A Delsarte–Yudin test of the cross-polytope in 14 dimensions as a ground state of 1/r⁴ on S¹³

N = 28 classical particles lie on the unit sphere in ℝ¹⁴, and r is the chord between two. The energy E sums 1/r⁴ over all 378 pairs, and E₀ is its minimum. The candidate is the vectors in ℝ¹⁴ with 1 entry ±1 and any others 0, normalized.

The bounds from lower degrees are rounded down.

A vector that shares j nonzero positions with a given one, i of them with the opposite sign, can be chosen in C(1, j) C(j, i) C(13, 1 − j) 2^(1 − j) ways, and the inner product is j − 2i.

With t = x·y = 1 − r²/2, a pair has f(t) = 1/(2 − 2t)². The zonal polynomials of S¹³ are P₁ = t, P₂ = (14t² − 1)/13, P₃ = (16t³ − 3t)/13, P₄ = (96t⁴ − 32t² + 1)/65, … Decimals are calculated from unrounded values, and then rounded.
t | partners n | f | P₂ | P₃ | P₄
−1 | 1 | 1/16 | 1 | −1 | 1
0 | 26 | 1/4 | −1/13 | 0 | 1/65
So E/N = ½ Σ n f = 105/32. The candidate's structure factors S_k = 1 + Σ n P_k are S₁ = 0, S₂ = 0, S₃ = 0, S₄ = 12/5, so it's a 3-design. Any configuration's S_k are sums of squares, and for h = Σ c_k P_k,
2E/N = 28c₀ − h(1) + Σ n (f − h) + Σ_(k≥1) c_k S_k.
A bound needs h ≤ f and c₁, c₂, … ≥ 0.

Equality needs h to touch f at each of the candidate's values of t, tangentially except at −1. That takes degree 2, which the design's strength covers. The divided differences of f at −1, 0, 0 are
order 0: 1/16, 1/4, 1/4
order 1: 3/16, 1/2
order 2: 5/16
Newton's products expand as
t + 1 = 1 + P₁
(t + 1)t = 1/14 + P₁ + (13/14) P₂
So h = 61/224 + (1/2) P₁ + (65/224) P₂. The slack f − h = (1/16)(t + 1)t²(7 − 5t)/(1 − t)² is nonnegative on [−1, 1).

Hence E₀/N ≥ (28c₀ − h(1))/2 = (28 × 61/224 − 17/16)/2. Both slack sums vanish exactly on the candidate, so it is a ground state, and E₀/N = 3.28125 exactly. Newton's products have no negative coefficient on P₁, P₂, …, so the proof works for every f with nonnegative derivatives: the candidate is universally optimal in Cohn and Kumar's sense.

Lower degrees give 3.13 (degree 1, contacts at −0.037).